Testing ten moments of four fermion modes

The c are fermion operators, and n = c†c. Does any state have these means?
  (a) ⟨n₁⟩ = 0.2, ⟨n₃⟩ = 0.8, ⟨n₄⟩ = 0.84, ⟨n₁n₃⟩ = 0.16, ⟨n₂n₃⟩ = 0, ⟨n₃n₄⟩ = 0.64, ⟨c†₁c₃⟩ = 0.16, ⟨n₁c†₂c₃⟩ = 0, ⟨n₁c†₃c₄⟩ = 0.08, ⟨n₃c†₁c₂⟩ = 0
  (b) ⟨n₁⟩ = 0.4, ⟨n₃⟩ = 0.6, ⟨n₄⟩ = 0.5, ⟨n₁n₃⟩ = 0.1, ⟨n₂n₃⟩ = 0.2, ⟨n₃n₄⟩ = 0.2, ⟨c†₁c₃⟩ = −0.2, ⟨n₁c†₂c₃⟩ = −0.2, ⟨n₁c†₃c₄⟩ = 0.1, ⟨n₃c†₁c₂⟩ = 0.3
  (c) ⟨n₁⟩ = 0.85, ⟨n₃⟩ = 0.3, ⟨n₄⟩ = 0.1, ⟨n₁n₃⟩ = 0.2, ⟨n₂n₃⟩ = 0.05, ⟨n₃n₄⟩ = 0.05, ⟨c†₁c₃⟩ = −0.05, ⟨n₁c†₂c₃⟩ = −0.3, ⟨n₁c†₃c₄⟩ = −0.2, ⟨n₃c†₁c₂⟩ = −0.1
  (d) ⟨n₁⟩ = 0.38, ⟨n₃⟩ = 0.58, ⟨n₄⟩ = 0.42, ⟨n₁n₃⟩ = 0.08, ⟨n₂n₃⟩ = 0.42, ⟨n₃n₄⟩ = 0.18, ⟨c†₁c₃⟩ = −0.28, ⟨n₁c†₂c₃⟩ = 0.22, ⟨n₁c†₃c₄⟩ = −0.24, ⟨n₃c†₁c₂⟩ = 0.16

(a) For A = x₁·n₁ + x₂·c†₁c₃ + x₃·c†₂c₃ + x₄·c†₃c₄ with real x, every state has ⟨A†A⟩ = xᵀMx ≥ 0 (the G condition). Here Mᵢⱼ is the real part of ⟨Oᵢ†Oⱼ⟩, for the operators O in A. The given means are real, so the adjoint of each operator has the same mean:
  M₁₁ = ⟨n₁⟩; M₁₂ = ⟨c†₁c₃⟩; M₁₃ = ⟨n₁c†₂c₃⟩; M₁₄ = ⟨n₁c†₃c₄⟩
  M₂₂ = ⟨n₃⟩ − ⟨n₁n₃⟩; M₂₃ = −⟨n₃c†₁c₂⟩; M₂₄ = 0
  M₃₃ = ⟨n₃⟩ − ⟨n₂n₃⟩; M₃₄ = 0
  M₄₄ = ⟨n₄⟩ − ⟨n₃n₄⟩
With the given numbers, M = [[0.2, 0.16, 0, 0.08], [0.16, 0.64, 0, 0], [0, 0, 0.8, 0], [0.08, 0, 0, 0.2]]. No principal 2 × 2 minor is negative. Completing squares,
  25xᵀMx = 20x₃² + (x₁ + 4x₂)² + (2x₁ + x₄)² + 4x₄².

No square has a negative coefficient, which proves nothing by itself. But the means are those of 2|1010⟩ + |1001⟩ + 2|0101⟩ + 4|0011⟩ (created in the order of the modes), of squared norm 25.

(b) With the given numbers, M = [[0.4, −0.2, −0.2, 0.1], [−0.2, 0.5, −0.3, 0], [−0.2, −0.3, 0.4, 0], [0.1, 0, 0, 0.3]]. Completing squares,
  10xᵀMx = (1/3)(x₁ + 3x₄)² + (1/4)(−2x₁ − 3x₂ + 4x₃)² + (1/44)(−14x₁ + 11x₂)² − (59/33)x₁².

The squared forms are independent, so a negative coefficient makes xᵀMx negative for some x, and no state has these means. For example, A = n₁ + c†₁c₃ + c†₂c₃ demands ⟨n₁⟩ + 2⟨n₃⟩ + 2⟨c†₁c₃⟩ − ⟨n₁n₃⟩ − ⟨n₂n₃⟩ + 2⟨n₁c†₂c₃⟩ − 2⟨n₃c†₁c₂⟩ ≥ 0, but 0.4 + 2·0.6 + 2·(−0.2) − 0.1 − 0.2 + 2·(−0.2) − 2·0.3 = −0.1.

(c) With the given numbers, M = [[0.85, −0.05, −0.3, −0.2], [−0.05, 0.1, 0.1, 0], [−0.3, 0.1, 0.25, 0], [−0.2, 0, 0, 0.05]]. Completing squares,
  20xᵀMx = (−4x₁ + x₄)² + (x₁ − x₂ − 6x₃)² + (x₂ − 4x₃)² − 47x₃².

No state has these means: A = n₁ + c†₂c₃ + 2c†₃c₄ demands ⟨n₁⟩ + ⟨n₃⟩ + 4⟨n₄⟩ − ⟨n₂n₃⟩ − 4⟨n₃n₄⟩ + 2⟨n₁c†₂c₃⟩ + 4⟨n₁c†₃c₄⟩ ≥ 0, but 0.85 + 0.3 + 4·0.1 − 0.05 − 4·0.05 + 2·(−0.3) + 4·(−0.2) = −0.1.

(d) With the given numbers, M = [[0.38, −0.28, 0.22, −0.24], [−0.28, 0.5, −0.16, 0], [0.22, −0.16, 0.16, 0], [−0.24, 0, 0, 0.24]]. Completing squares,
  50xᵀMx = 12(−x₁ + x₄)² + (1/7)(7x₁ − 14x₂ + 11x₃)² − (1/3)(3x₂ − 14x₃)² + (1177/21)x₃².

No state has these means: A = n₁ − c†₂c₃ + c†₃c₄ demands ⟨n₁⟩ + ⟨n₃⟩ + ⟨n₄⟩ − ⟨n₂n₃⟩ − ⟨n₃n₄⟩ − 2⟨n₁c†₂c₃⟩ + 2⟨n₁c†₃c₄⟩ ≥ 0, but 0.38 + 0.58 + 0.42 − 0.42 − 0.18 − 2·0.22 + 2·(−0.24) = −0.14.